A moment hierarchy for spins 1/2 on an elongated hexagonal orthobicupola

All 36 sites have spin s = 1/2. H = Σ J Sᵢ·Sⱼ over 72 bonds:
J = 1 on the path 1–2–…–12, the path 13–14–…–24, the path 25–26–…–30, the path 31–32–…–36, 1–12, 1–13, 1–25, 2–14, 2–25, 3–15, 3–26, 4–16, 4–26, 5–17, 5–27, 6–18, 6–27, 7–19, 7–28, 8–20, 8–28, 9–21, 9–29, 10–22, 10–29, 11–23, 11–30, 12–24, 12–30, 13–24, 13–31, 14–31, 15–32, 16–32, 17–33, 18–33, 19–34, 20–34, 21–35, 22–35, 23–36, 24–36, 25–30, 31–36
It has 6.9×10¹⁰ states and 24 site symmetries. Enclose its ground-state energy E₀.

Bounds are rounded outwards (lower ones down, upper ones up). Gaps and percentages come from the printed bounds.

Luttinger–Tisza. The matrix J has det(x − J) = x²(x + 3)²(x + 1)²(x − 1)²(x − 3)(x − 4)(x² + x − 4)(x³ − x² − 4x + 1)²(x³ − 3x² − 2x + 1)²(x³ + 3x² − 3)²(x³ + x² − 6x − 3)². Its lowest eigenvalue is −3 (2-fold), so J + μ ⪰ 0 for μ = 3. Then H + ½Σ μSᵢ² is a sum of squares, and E₀ ≥ −½Σ μ s(s+1) = −½(36×3×0.75) ≥ −40.500. With s² instead, unentangled states have ⟨H⟩ ≥ −13.500.

Or split H into solvable pieces and their symmetry images, and add up the minima. S(A) sums the spins on the sites A:
  0.5 S₁·S(2,12,13,25) ≥ −0.5×(1/2)×(2 + 1) = −0.75 [24 images]
  0.5 S₂₅·S(1,2,26,30) ≥ −0.5×(1/2)×(2 + 1) = −0.75 [12 images]
Pairs in several pieces get their full J: 2×0.5 = 1 on 1–2, 1–12, 1–13, 1–25, 25–26 (and pairs equivalent by symmetry). So E₀ ≥ −24×0.75 − 12×0.75 = −27. Luttinger–Tisza's optimum would make 0.5 S₂₅·S(1,2,26,30) ≈ −1.13, below its minimum.

Singlets on 1–25, 2–14, 3–26, 4–16, 5–27, 6–18, 7–28, 8–20, 9–29, 10–22, 11–30, 12–24, 13–31, 15–32, 17–33, 19–34, 21–35, 23–36 give E₀ ≤ −18×0.75 = −13.5.

Matrix-product states of spin 0 keeping 10, 30, 100 and 300 multiplets (61 s) certify E₀ ≤ −19.624, −20.597, −20.963 and −21.004. From below, minimize ⟨H⟩ over moments that obey ⟨O†O⟩ ≥ 0 for O in a growing span of operators, and two commutator conditions that any ground state meets. Quadratics are Sᵢ·Sⱼ, Sᵢ×Sⱼ and the symmetric traceless tensors SᵢᵃSⱼᵇ. Gaps are relative to the best trial energy, −21.004:
  the identity and the 36 spins, which is Luttinger–Tisza with the best μ (38 moments, <0.1 s): E₀ ≥ −40.500, gap 93%
  + quadratics on the 72 bonds (404 moments, 0.4 s): E₀ ≥ −22.437, gap 6.8%
  + ⟨[H, Sᵢ·Sⱼ×Sₖ]⟩ = 0 on connected sites, where it needs no new moments (404 moments, 0.3 s): no equation qualifies yet, so no gain
  + ⟨[O†, [H, O]]⟩ ≥ 0 on bonds (413 moments, 0.7 s): E₀ ≥ −22.235, gap 5.9%
So −0.6177 ≤ E₀/36 ≤ −0.5834. Entanglement gains at least −13.5 + 21.004 = 7.504, and the enclosure's width, 1.231, is 16% of that.

The quadratics gain 18.063 in reaching −22.437. That bound barely changes without Sᵢ·Sⱼ, falls to −24.594 (12% of the gain lost) without Sᵢ×Sⱼ and barely changes without the tensors.

Uncertified mean ⟨Sᵢ·Sⱼ⟩ in the last relaxation (trial state in brackets), for 156 of the 630 pairs:
  distance 1: −0.189 (−0.139) on 12 pairs like 1–2, −0.413 (−0.426) on 12 pairs like 1–12, −0.418 (−0.437) on 12 pairs like 1–13, −0.220 (−0.176) on 24 pairs like 1–25, −0.392 (−0.397) on 12 pairs like 25–26
  distance 2: 0.073 (0.059) on 24 pairs like 1–3, 0.134 (0.097) on 12 pairs like 1–14
  distance 3: −0.137 (−0.068) on 12 pairs like 1–4
  distance 4: 0.116 (0.054) on 24 pairs like 1–5
  distance 5: 0.021 (−0.008) on 12 pairs like 1–7
The pieces' gap of 29% arises as the trial state's unrounded correlations give 0.5 S₁·S(2,12,13,25) ≈ −0.59 against −0.75 and 0.5 S₂₅·S(1,2,26,30) ≈ −0.57 against −0.75.

With ⟨H⟩ at most the trial energy, quadratics and commutators certify that in any ground state ⟨Sᵢ·Sⱼ⟩, averaged over the 12 pairs like 1–2, is in [−0.477, 0.134], which leaves its sign open. Likewise S(S+1) ≤ 39.4, so the total spin is at most 5.